A renormalized lower bound for the spin-1 XY chain with single-ion anisotropy and biquadratic exchange

Each site n ∈ ℤ has a spin Sₙ of length 1 (ħ = 1), and

H = Σₙ [−SˣₙSˣₙ₊₁ − 0.5 SʸₙSʸₙ₊₁ + 2 (Sᶻₙ)² − 0.25 (Sₙ·Sₙ₊₁)²].

Bound the ground-state energy per site, e, by consistent marginals that a matrix-product tensor compresses.

Bounds are rounded outwards (lower ones down, upper ones up). Gaps come from the printed numbers.

Take the matrix-product state with A(+) = [[0, 3], [3, 0]], A(0) = [[10, 0], [0, 5]] and A(−) = [[0, 3], [3, 0]]. On the entries 11, 12, 22 of a symmetric M, its transfer map M → ΣAMAᵀ is [[100, 0, 18], [0, 68, 0], [18, 0, 25]], with leading eigenvalue (125 + 3√769)/2 ≈ 104.10. Contracting with the fixed point [[0.815, 0], [0, 0.185]] (shown rounded) on both sides gives ⟨SˣₙSˣₙ₊₁⟩ = 0.3918, ⟨SʸₙSʸₙ₊₁⟩ = 0.0000, ⟨(Sᶻₙ)²⟩ = 0.0748 and ⟨(Sₙ·Sₙ₊₁)²⟩ = 1.5902, so e ≤ −0.6397. Bond dimension χ = 32 gives e ≤ −0.65670. The best product state found has −0.58333, which puts the correlation energy at about 0.07337. Gaps to −0.65670, in brackets below, are fractions of that.

Minimizing the energy over density matrices of a window whose left and right marginals agree gives e ≥ −0.794 on 2 sites (187%), −0.705 on 3 (66%), −0.679 on 4 (30%) and −0.669 on 5 (17%), the last in 2 s.

Beyond four sites, keep only ω = (1⊗W⊗1)ρ(1⊗W⊗1)ᵀ, of side 9χ², where W sends the inner spins to the product of their matrices: ++ → [[9, 0], [0, 9]], +0 → [[0, 15], [30, 0]], +− → [[9, 0], [0, 9]], 0+ → [[0, 30], [15, 0]], 00 → [[100, 0], [0, 25]], 0− → [[0, 30], [15, 0]], −+ → [[9, 0], [0, 9]], −0 → [[0, 15], [30, 0]], −− → [[9, 0], [0, 9]], and so on. If R and L multiply in one more spin's matrix on the right and on the left, the next length's ω′ ⪰ 0 has tr_right ω′ = (1⊗R)ω(1⊗R)ᵀ and tr_left ω′ = (L⊗1)ω(L⊗1)ᵀ. The state is also averaged over the rotation by π about z and the rotation by π about x, which the four-site ρ must respect. The true state meets all these conditions whatever the tensor, so each entry below is a lower bound on e. A column ends when it stalls, closes the gap or grows costly.

sites | side of ρ | the tensor above | a χ = 3 tensor with energy −0.65630
6 | 729 | −0.6640 (9.9%), 0.2 s | −0.6636 (9.4%), 2 s
8 | 6561 | −0.6599 (4.4%), 0.4 s | −0.6594 (3.7%), 4 s
12 | 3¹² | −0.6578 (1.5%), 0.7 s | −0.65730 (0.82%), 12 s
16 | 3¹⁶ | −0.65740 (0.95%), 1 s | −0.65695 (0.34%), 20 s
24 | 3²⁴ | −0.65733 (0.86%), 2 s | −0.65688 (0.25%), 33 s
32 | 3³² | −0.65733 (0.86%), 3 s | not run

Compression leaves a gap of 0.00018 at best in this table, 68 times smaller than the 0.01230 of five full sites. A random χ = 2 tensor gives −0.668 (15%) on 12 sites. Altogether −0.65688 ≤ e ≤ −0.65670. The lower bound comes from the table's entry for 24 sites and χ = 3, and the upper from the state with χ = 32, by separate certificates that are not printed.

uncertified mean | optimum on 24 sites, χ = 3 | a trial state of large χ
SˣₙSˣₙ₊₁ | 0.4030 | 0.4012
SʸₙSʸₙ₊₁ | 0.1099 | 0.1099
(Sᶻₙ)² | 0.0857 | 0.0851
(Sₙ·Sₙ₊₁)² | 1.4817 | 1.4832